Three polarized electrons on a sphere around a monopole

Three polarized electrons move on a continuous sphere of radius R = 8 bohr, pierced evenly by ten flux quanta (all Landau levels, no Zeeman term). In units of R and ħ²/mR², and with kinetic momenta π, H = Σ½πᵢ² + ΣV over three pairs, with V = 8/r along the chord r. E is the lowest level with L = 2.

Bounds are rounded outwards (lower ones down, upper ones up). Gaps come from the printed numbers.

Shells l = 5, 6, 7, 8, … have energies 2.5, 8.5, 15.5, 23.5, … This symmetry first occurs in the configuration (5)³, and has 1, 2, 3, 3, 5, 2, 3, … multiplets at kinetic energies 7.5, 13.5, 19.5, 20.5, 26.5, 28.5, 32.5, … So r ≤ 2 gives E ≥ 7.5 + 3 × 4 = 19.5.

In Legendre polynomials 1/r = ΣPₖ and r = 4/3 − (4/5)P₁ − (4/21)P₂ − (4/45)P₃ − (4/77)P₄ − … By exchange symmetry and angular momentum J, that state and the first of some other symmetries have these numbers of pairs.
pair | J | ⟨1/r⟩ = ⟨P₀⟩ + ⟨P₁⟩ + … | ⟨r⟩ | L = 2 | L = 3 | L = 0 | L = 5
(5)², antisymmetric | 1 | 1 − 29/36 + 27/52 − 24/91 + 4/39 + … = 1265/2394 | 2750/1449 | 0 | 0 | 0 | 26/55
(5)², antisymmetric | 3 | 1 − 2/3 + 44/169 − 129/8281 − 23/507 + … ≈ 0.55334 | 1.8201 | 40/33 | 4/11 | 0 | 672/715
(5)², antisymmetric | 5 | 1 − 5/12 − 55/676 + 180/1183 − 20/507 + … ≈ 0.60877 | 1.6710 | 28/39 | 25/13 | 3 | 15/26
(5)², antisymmetric | 7 | 1 − 1/18 − 99/338 + 24/1183 + 32/507 + … ≈ 0.72946 | 1.4286 | 153/143 | 102/143 | 0 | 2/143
(5)², antisymmetric | 9 | 1 + 5/12 − 45/676 − 180/1183 − 12/169 + … ≈ 1.1080 | 1.0305 | 0 | 0 | 0 | 285/286
For L = 2, first order is 7.5 + 8 × (0.6707 + 0.4371 + 0.7805), so E ≤ 22.607. Bazley's V ≥ Π(ΠV⁻¹Π)⁻¹Π, with Π projecting on this configuration, puts 1/⟨r⟩ for ⟨1/r⟩, giving 7.5 + 8 × (0.6660 + 0.4297 + 0.7489) ≈ 22.257, but the untouched levels start at 13.5, so only that much is proved.

Projecting V + c on all products under a kinetic cut leaves the others above cut − 3c. For example 1/(V + 10.3) ≈ 0.0590 − 0.0169P₁ − 0.00960P₂ − 0.00617P₃ − … Against Rayleigh–Ritz there, relative to the Coulomb shift 15.0:
cut | multiplets | c | lower | upper | gap | time
20.5 | 6 | 0 | 20.500 | 22.495 | 13% | 70 ms
28.5 | 14 | 2 | 22.4826 | 22.4854 | 0.019% | 0.20 s
39.5 | 29 | 5.6 | 22.48390 | 22.48468 | 0.0052% | 0.67 s
53.5 | 61 | 10.3 | 22.48428 | 22.48444 | 0.0011% | 2.0 s
At the last cut c = 0 would give 22.48413. Altogether 22.48428 ≤ E ≤ 22.48444. In the trial state's main configurations, the projected (and trial) state has weight 0.986 (0.986) in (5)³, 0.011 (0.011) in (5)²(6) and 0.002 (0.002) in (5)(6)², and its pairs average P₁ ≈ −0.403 (−0.403), P₂ ≈ −0.039 (−0.039) and P₃ ≈ 0.076 (0.076).

The same method encloses those other symmetries' lowest levels.
symmetry | first in | first order | lowest level | against E
L = 3 | (5)³ | 7.5 + 8 × (0.2012 + 1.1707 + 0.5203) ≈ 22.638 | [22.51629, 22.51658] | 0.03185 to 0.03230 above
L = 0 | (5)³ | 7.5 + 8 × (1.8263) ≈ 22.110 | [22.07952, 22.07983] | 0.40445 to 0.40492 below
L = 5 | (5)³ | 7.5 + 8 × (0.2498 + 0.5201 + 0.3512 + 0.0102 + 1.1041) ≈ 25.383 | [24.2963, 24.3000] | 1.81186 to 1.81572 above